A massless particle in a Gaussian shell in one dimension: local-energy bounds for a nonlocal operator

In the continuum in one dimension (ħ = c = 1), H = |p| + V(r), where |p| = √(−∇²), r = |x| and V = −2e^(−(r − 1)²). Bound the lowest level E for even parity and odd parity. Gaps are relative to the binding energy.

Bounds are rounded outwards (lower ones down, upper ones up). Gaps come from the printed numbers.

Dividing out x turns the odd sector into the radial problem in D = 3 dimensions, and the even one has D = 1. The kernel of |p| is negative off the diagonal, so Barta's inequality survives: E ≥ inf L, with L = V + (|p|ψ)/ψ, for any positive ψ. Take ψ = z^h Q(z), with z = a²/(a² + r²), h = (D + 1)/2 and a polynomial Q. Since z^h is the Poisson kernel, |p| acts on it by a derivative in a, and further derivatives give |p|z^(h+j) = z^h Tⱼ(z)/a, with T₀ = 2hz − 1 and Tⱼ₊₁ = Tⱼ + [Tⱼ/2 − (1 − z)(hTⱼ + zTⱼ′)]/(h + j). For each number of terms, a is chosen anew and linear programs choose Q, which is rounded to integers, and interval arithmetic proves each infimum. The tables show L at a few radii, the Ritz upper bound from the same functions, and the gap between the two bounds.

For even parity, D = 1, and the recursion starts with T₀ = −1 + 2z, T₁ = −1/2 − 2z + 4z², T₂ = −3/8 − 3z/4 − 3z² + 6z³ and T₃ = −5/16 − z/2 − z² − 4z³ + 8z⁴.
- a = 2 and Q = 1 give L = V + (−1 + 2z)/2 ≥ −1.72, tightest at r ≈ 1.1. This ψ has ⟨|p|⟩ = 1/4 and ⟨V⟩ ≈ −1.2567.
- a = 1.2 and Q = 13 − 10z give L = V + (−20 + 115z − 100z²)/(3Q) ≥ −1.41, tightest at r ≈ 1.1.
- a = 1.5 and Q = 4 + 25z − 24z² give L = V + (−15 − 48z + 344z² − 288z³)/(3Q) ≥ −1.33, tightest at r ≈ 1.2.
- a = 2 and Q = 10 − 49z + 156z² − 108z³ give L = V + (−41 + 220z − 2224z² + 5472z³ − 3456z⁴)/(8Q) ≥ −1.244, tightest at r ≈ 0.15 and 1.2.
- a = 1.5 and Q = 74 − 614z + 2604z² − 4398z³ + 3259z⁴ − 903z⁵ give L ≥ −1.169, tightest at r ≈ 0.27, 0.63, 1.2 and 2.5.
terms | L(0.2) | L(0.6) | L(1.2) | L(2.5) | L(6) | lower | upper | gap | lower bound's time
1 | −0.56 | −1.29 | −1.69 | −0.32 | −0.40 | −1.72 | −1.006 | 63% | 8 ms
2 | −1.34 | −1.17 | −1.40 | −0.27 | −0.42 | −1.41 | −1.061 | 31% | 0.2 s
3 | −1.26 | −1.07 | −1.33 | −0.54 | −1.03 | −1.33 | −1.134 | 17% | 0.3 s
4 | −1.230 | −1.067 | −1.243 | −0.953 | −0.689 | −1.244 | −1.140 | 9.1% | 0.3 s
6 | −1.164 | −1.167 | −1.167 | −1.166 | −0.297 | −1.169 | −1.1417 | 2.4% | 0.5 s
With up to eight terms Ritz reaches −1.1422, which leaves a gap of 2.4% of the binding energy, itself about 1.14.

For odd parity, D = 3, and the recursion starts with T₀ = −1 + 4z, T₁ = −1/4 − 2z + 6z², T₂ = −1/8 − z/2 − 3z² + 8z³ and T₃ = −5/64 − z/4 − 3z²/4 − 4z³ + 10z⁴.
- a = 2 and Q = 1 give L = V + (−1 + 4z)/2 ≥ −0.96, tightest at r ≈ 1.2. This ψ has ⟨|p|⟩ = 3/4 and ⟨V⟩ ≈ −1.2277.
- a = 1.2 and Q = 5 − 4z give L = V + (−10 + 70z − 60z²)/(3Q) ≥ −0.83, tightest at r ≈ 1.3.
- a = 1 and Q = 9 − 16z + 8z² give L = V + (−6 + 64z − 120z² + 64z³)/Q ≥ −0.75, tightest at r ≈ 1.3.
- a = 2 and Q = 4 − 21z + 56z² − 36z³ give L = V + (−47 + 624z − 4272z² + 9472z³ − 5760z⁴)/(32Q) ≥ −0.662, tightest at r ≈ 0.14 and 1.3.
- a = 1.5 and Q = 21 − 166z + 717z² − 1262z³ + 976z⁴ − 281z⁵ give L ≥ −0.59, tightest at r ≈ 0.72, 1.4 and 2.6.
terms | L(0.25) | L(0.8) | L(1.5) | L(3) | L(8) | lower | upper | gap | lower bound's time
1 | 0.330 | −0.697 | −0.778 | 0.079 | −0.382 | −0.96 | −0.4777 | 84% | 9 ms
2 | −0.575 | −0.472 | −0.765 | −0.148 | −0.576 | −0.83 | −0.5515 | 48% | 0.2 s
3 | 0.120 | −0.606 | −0.690 | −0.135 | −0.576 | −0.75 | −0.5596 | 33% | 0.3 s
4 | −0.623 | −0.494 | −0.640 | −0.650 | −0.246 | −0.662 | −0.5757 | 15% | 0.3 s
6 | −0.573 | −0.588 | −0.587 | −0.544 | −0.263 | −0.59 | −0.5768 | 2.3% | 0.6 s
With up to eight terms Ritz reaches −0.5769, which leaves a gap of 2.3% of the binding energy, itself about 0.577.

The step from even parity to odd parity is between 0.552 and 0.593.